Sturmian bounds for BeH₆⁹⁺ as a piece of the body-centred cubic lattice

Nuclei 1–7, of charges 1, 1, 1, 4, 1, 1, 1, are fixed at (0,0,1), (0,2,1), (1,1,0), (1,1,2), (2,0,1), (2,2,1) and (3,3,2), in units of 0.5/√3. An electron in ℝ³, at distances r₁, …, r₇ from them, has H = −½Δ − 1/r₁ − 1/r₂ − 1/r₃ − 4/r₄ − 1/r₅ − 1/r₆ − 1/r₇ in atomic units. We enclose its ground energy E.

Bounds are rounded outwards (lower ones down, upper ones up), and the ratios Mv/v up for E's lower bound and down for its upper one. Gaps and percentages of −E come from the printed bounds.

The point group Cs makes the sites within {2,5} equivalent. The table gives the distances Rᵢⱼ, the potential of the other charges Zⱼ, and ⟨H⟩ (rounded up) in each nucleus's own 1s orbital. Distances, overlaps and matrices are shown rounded, but used unrounded.
site | to 1 | to 2 | to 3 | to 4 | to 5 | to 6 | to 7 | Σ Zⱼ/Rᵢⱼ | 1s energy
1 | 0 | 0.577 | 0.5 | 0.5 | 0.577 | 0.816 | 1.26 | 15.5 | −8.16
2 | 0.577 | 0 | 0.5 | 0.5 | 0.816 | 0.577 | 0.957 | 15.7 | −8.25
3 | 0.5 | 0.5 | 0 | 0.577 | 0.5 | 0.5 | 1 | 15.9 | −8.29
4 | 0.5 | 0.5 | 0.577 | 0 | 0.5 | 0.5 | 0.816 | 11.0 | −18.4
6 | 0.816 | 0.577 | 0.5 | 0.5 | 0.577 | 0 | 0.5 | 16.7 | −8.41
7 | 1.26 | 0.957 | 1 | 0.816 | 0.957 | 0.5 | 0 | 10.8 | −7.42
Site 4 gives E ≤ −18.4, and merging all 10 units of charge gives E ≥ −50.

In the inner product of −½Δ + k²/2, k/rᵢ = Σₙ Pᵢₙ/n, where Pᵢₙ projects on the n² Sturmians of shell n about site i (hydrogen orbitals, all with exponent k). So H ≥ −k²/2 exactly when K = Σ ZᵢPᵢₙ/n is at most k (Birman–Schwinger). Past shell N, replacing 1/n by 1/(N+1) raises K and gives a lower bound on E, while replacing it by 0 gives an upper bound. As Σₙ Pᵢₙ = 1, either leaves a finite matrix.

For N = 1, K ≤ 5 + ½Σ ZᵢPᵢ₁, and that sum's nonzero eigenvalues are those of Mᵢⱼ = S(Rᵢⱼ)Zⱼ, with the overlap S(R) = (1+kR)e^(−kR). For a positive v, the top one lies between the least and greatest (Mv)ᵢ/vᵢ (Collatz–Wielandt). At k = 7.2, S(0.5) = 0.126, S(0.577) = 0.081, S(0.816) = 0.019, S(0.957) = 0.0080, S(1) = 0.0061 and S(1.26) = 0.0012. Here are M, with its columns summed over equivalent sites, and a v:
M | 1 | 2,5 | 3 | 4 | 6 | 7 | v | Mv/v
1 | 1 | 0.161 | 0.126 | 0.503 | 0.019 | 0.001 | 1 | 2.314
2 | 0.081 | 1.019 | 0.126 | 0.503 | 0.081 | 0.008 | 1 | 2.320
3 | 0.126 | 0.251 | 1 | 0.323 | 0.126 | 0.006 | 1 | 2.155
4 | 0.126 | 0.251 | 0.081 | 4 | 0.126 | 0.019 | 2 | 4.302
6 | 0.019 | 0.161 | 0.126 | 0.503 | 1 | 0.126 | 1 | 2.438
7 | 0.001 | 0.016 | 0.006 | 0.077 | 0.126 | 1 | 1 | 1.303
So K ≤ 5 + 4.302/2 ≤ 7.2, and E ≥ −25.92.
For the upper bound, K ≥ Σ ZᵢPᵢ₁. At k = 4.6, S(0.5) = 0.331, S(0.577) = 0.257, S(0.816) = 0.111, S(0.957) = 0.066, S(1) = 0.056 and S(1.26) = 0.021. Here are M, with its columns summed over equivalent sites, and a v:
M | 1 | 2,5 | 3 | 4 | 6 | 7 | v | Mv/v
1 | 1 | 0.514 | 0.331 | 1.323 | 0.111 | 0.021 | 2 | 5.264
2 | 0.257 | 1.111 | 0.331 | 1.323 | 0.257 | 0.066 | 2 | 5.264
3 | 0.331 | 0.662 | 1 | 1.027 | 0.331 | 0.056 | 2 | 4.891
4 | 0.331 | 0.662 | 0.257 | 4 | 0.331 | 0.111 | 5 | 4.632
6 | 0.111 | 0.514 | 0.331 | 1.323 | 1 | 0.331 | 2 | 5.264
7 | 0.021 | 0.132 | 0.056 | 0.445 | 0.331 | 1 | 0 | –
So K reaches 4.632 ≥ 4.6, and E ≤ −10.58.

More shells, with k tuned, give these bounds in interval arithmetic. Only functions invariant under Cs are needed, as the ground state is positive.
N | functions | tail 10/(N+1) | lower | upper | gap/(−E) | time
1 | 6 | 5 | −24.9 | −11.0 | 73% | 30 ms
2 | 25 | 10/3 | −20.4 | −15.7 | 25% | 20 ms
3 | 64 | 5/2 | −19.6 | −18.0 | 8.4% | 40 ms
4 | 130 | 2 | −19.27 | −18.62 | 3.4% | 40 ms
6 | 371 | 10/7 | −19.14 | −18.92 | 1.2% | 0.1 s
8 | 804 | 10/9 | −19.094 | −18.994 | 0.53% | 1.1 s
11 | 1936 | 5/6 | −19.074 | −19.028 | 0.24% | 6.4 s
From N = 6 to 11 the gap falls like N^−2.6. The upper bound passes site 4's −18.4 by N = 4. An uncertified Ritz calculation in 355 Gaussians gives −19.056.

A cut only misprices the weight beyond it. Here, uncertified, are the N = 11 trial state's weights ⟨Pᵢₙ⟩ in percent, the Gaussians' ⟨1/rᵢ⟩ = −∂E/∂Zᵢ, and the same derivative of the N = 2 lower bound.
site | n=1 | 2 | 3 | 4 | 5 | 6 | n>6 | ⟨1/rᵢ⟩ | at N=2
1 | 11.5 | 39.2 | 34.1 | 7.0 | 3.1 | 1.3 | 3.8 | 2.05 | 2.29
2 | 12.3 | 40.3 | 33.1 | 6.1 | 3.1 | 1.3 | 3.8 | 2.09 | 2.29
3 | 10.8 | 36.5 | 34.0 | 8.0 | 3.9 | 1.7 | 5.1 | 1.98 | 2.19
4 | 80.9 | 17.5 | 1.4 | 0.1 | <0.1 | <0.1 | 0.1 | 4.10 | 5.00
6 | 14.0 | 40.8 | 31.1 | 5.9 | 3.1 | 1.3 | 3.8 | 2.14 | 2.31
7 | 0.9 | 8.5 | 28.0 | 33.1 | 13.3 | 5.8 | 10.4 | 1.24 | 1.80
So ⟨−½Δ⟩ ≈ −19.06 + 2.05 + 2×2.09 + 1.98 + 4×4.10 + 2.14 + 1.24 ≈ 8.9. Cutting only some sites from 8 shells to 2 drops the lower bound from −19.10 to −19.48 for {7} (2.0% of −E), −19.32 for {2,5} (1.2%), −19.23 for {3} (0.68%), −19.21 for {1} (0.58%), −19.20 for {6} (0.53%) and −19.11 for {4} (0.053%).